The lowest Pᵉ level of three bosons on a centre of charge 4: Temple's bound with correlated Gaussians

Three identical spinless bosons of unit mass and charge −1 move around a fixed charge Z = 4. In the continuum and in atomic units, H = Σᵢ(pᵢ²/2 − 4/rᵢ) + Σᵢ<ⱼ 1/rᵢⱼ. The sector Pᵉ has L = 1 and even parity, with multiplets at E₁ ≤ E₂ ≤ …. Enclose E₁.

Bounds and ranges are rounded outwards (lower ends down, upper ends up), with c and η rounded up, and ρ − U down. The tables' gaps and shares come from the printed numbers.

Without repulsion Pᵉ begins with 1s2p3p at −10.889; 1s2p4p at −10.5. With hydrogenic orbitals of charge ζ, the repulsion in 1s2p3p Pᵉ is, in Slater integrals, F⁰(1s,2p) + G¹(1s,2p)/3 + F⁰(1s,3p) + G¹(1s,3p)/3 + F⁰(2p,3p) − F²(2p,3p)/5 − G⁰(2p,3p) + G²(2p,3p)/5 ≈ (59/243 + 112/6561 + 1783/16384 + 297/65536 + 0.09394 − 2022/390625 − 0.009909 + 0.002265)ζ ≤ 0.4544ζ. So E₁ ≤ (49/72)(ζ² − 8ζ) + 0.4544ζ, or −9.147 at ζ = 3.67. Temple's inequality needs a proved ρ ≤ E₂ above the trial energy U, and −10.5 falls 1.4 short of this one. Bazley's inequality 1/r₁₂ ≥ P(P r₁₂ P)⁻¹P gives solvable Hamiltonians below H, where P projects on pairs from a set of hydrogenic and compact Slater-type orbitals. All omitted orbitals of each l are lowered to the first of them (marked ≥) and feel no repulsion, so the lowest state that uses one is infinitely degenerate, and caps every bound.
orbitals | states | cap (core + omitted orbitals) | E₁ ≥ | E₂ ≥
no repulsion | – | – | −10.889 | −10.5
1s, 2p–4p | 3 | 1s + ≥3d, ≥3d at −9.778 | −9.778 | −9.778
1s, 2p–6p, 3d | 35 | P° + ≥7p at −9.351 | −9.477 | −9.351
1s, 2p–6p, 3d + 5 compact | 166 | P° + ≥7p at −9.290 | −9.405 | −9.290
1s, 2p–7p, 3d + 14 compact | 916 | P° + ≥8p at −9.243 | −9.395 | −9.264
1s, 2p–8p, 3d–4d + 25 compact | 3694 | P° + ≥9p at −9.215 | −9.391 | −9.260
We take ρ = −9.260.

Let ψ be a normalized sum of Gaussians exp(−Σ aᵢⱼ rᵢ·rⱼ) times one component of u × v, with u and v linear in the rᵢ, projected on Pᵉ. Put U = ⟨H⟩, R = (H − U)ψ and σ = ‖R‖. No spectrum lies between E₁ and ρ, so ⟨(H − E₁)(H − ρ)⟩ ≥ 0, which is Temple's E₁ ≥ U − σ²/(ρ − U). Gaussians lack cusps, so it can pay to discount R at high momenta. Inserting a weight 1/(H + c) > 0 replaces σ² by (ρ + c)⟨R,(H + c)⁻¹R⟩. Split H into kinetic and potential energy, T + V. In this sector H ≥ −9.391, so a dilation gives 0.89T + V ≥ −9.391/0.89. Hence H + c ≥ 0.11(T + 4) for c = 11 ≥ 0.11 × 4 + 9.391/0.89. As (ρ + c)/0.11 ≤ 15.9, the weighted bound is E₁ ≥ U − 15.9η/(ρ − U), for any η ≥ ⟨R,(T + 4)⁻¹R⟩. In ball arithmetic, with gaps relative to a binding energy of about 0.275:
Gaussians | U | ρ − U | σ² | Temple | η | weighted | its gap | seconds
1 | −8.10 | not positive | 74.2 | no bound | 1.07 | no bound | – | 0.06
5 | −9.3418 | 0.0818 | 35.8 | −447 | 0.0329 | −15.74 | 2300% | 0.3
20 | −9.3834 | 0.123 | 11.5 | −102.9 | 0.00139 | −9.564 | 66% | 2.6
60 | −9.385196 | 0.125 | 3.50 | −37.4 | 6.85×10⁻⁵ | −9.39391 | 3.2% | 7.5
150 | −9.3852694 | 0.125 | 0.671 | −14.76 | 3.13×10⁻⁶ | −9.385668 | 0.14% | 26
350 | −9.38527180 | 0.125 | 0.221 | −11.16 | 6.53×10⁻⁷ | −9.3853549 | 0.030% | 78

To get η, use 1/(T + 4) ≤ 2.61 Σ t·exp(−tT) over t = 0.1, 0.01, …. For three of the bases, here is ⟨R,exp(−tT)R⟩ with its rounded share of the sum. At all smaller t it's replaced by σ².
t | five Gaussians | 60 Gaussians | 350 Gaussians
0.1 | 0.0350 (28%) | 5.49×10⁻⁵ (21%) | 7.18×10⁻⁷ (29%)
0.01 | 0.473 (38%) | 7.41×10⁻⁴ (28%) | 9.92×10⁻⁶ (40%)
0.001 | 2.42 (19%) | 0.00543 (21%) | 5.05×10⁻⁵ (20%)
10⁻⁴ | 15.3 (12%) | 0.0399 (15%) | 1.73×10⁻⁴ (6.9%)
10⁻⁵ | – | 0.225 (8.6%) | 5.70×10⁻⁴ (2.3%)
10⁻⁶ | – | 1.26 (4.8%) | 0.00213 (0.85%)
10⁻⁷ | – | – | 0.00827 (0.33%)
the rest | 35.8 (3.2%) | 3.50 (1.5%) | 0.221 (0.98%)

The last bound loses 15.9 × 6.53×10⁻⁷/0.125 = 8.31×10⁻⁵, where Temple's loses 0.221/0.125 = 1.77. Down the ladder the residual's effective kinetic energy σ²/η runs 69, 1100, 8300, 51000, 210000, 340000, against ⟨T⟩ ≈ 9.39. The earlier U lie 1.2, 1.3, 1.3, 1.1 and 0.77 times their η above the last U, whereas the bound has to allow for an error of 127η. The weighted bound first beats the comparison's −9.391 at 150 Gaussians. With ρ = −10.5 or −9.778 there would be no bound. Choosing the share of T and c afresh, the last gap would be 0.10% with ρ = −9.351, 0.039% with ρ = −9.290, 0.031% with ρ = −9.264 and 0.029% if ρ reached −9.254, a separate upper bound on E₂.

Thus −9.3853549 ≤ E₁ ≤ −9.38527180, with the lower bound from the weighted column at 350 Gaussians. A core with L = 0 and even parity can't couple with a free boson to Pᵉ. The Pᵉ continuum starts at the lowest P° level of two bosons, which a separate calculation puts in [−9.110780, −9.110771]. So E₁ is bound by 0.274491 to 0.274584. By Eckart, at most (U − E₁)/(ρ − E₁) ≤ 8.31×10⁻⁵/0.125 ≤ 6.7×10⁻⁴ of ψ's weight is in other levels. Uncertified, ψ has ⟨rᵢ⟩ = 2.417, ⟨rᵢⱼ⟩ = 4.165, ⟨1/rᵢ⟩ = 1.6641 and ⟨1/rᵢⱼ⟩ = 0.3994, so ⟨V⟩ = −12 × 1.6641 + 3 × 0.3994 ≈ −18.77.

The same method at other charges:
Z | ρ without repulsion | ρ with Bazley's | Gaussians | U | η | weighted
6 | −23.625 | −21.646 | 350 | −22.0904418 | 1.46×10⁻⁶ | −22.090551
10 | −65.625 | −62.17 | 350 | −63.8307377 | 4.87×10⁻⁶ | −63.831005
18 | −212.625 | −206.21 | 350 | −212.641735 | 1.32×10⁻⁵ | −212.642421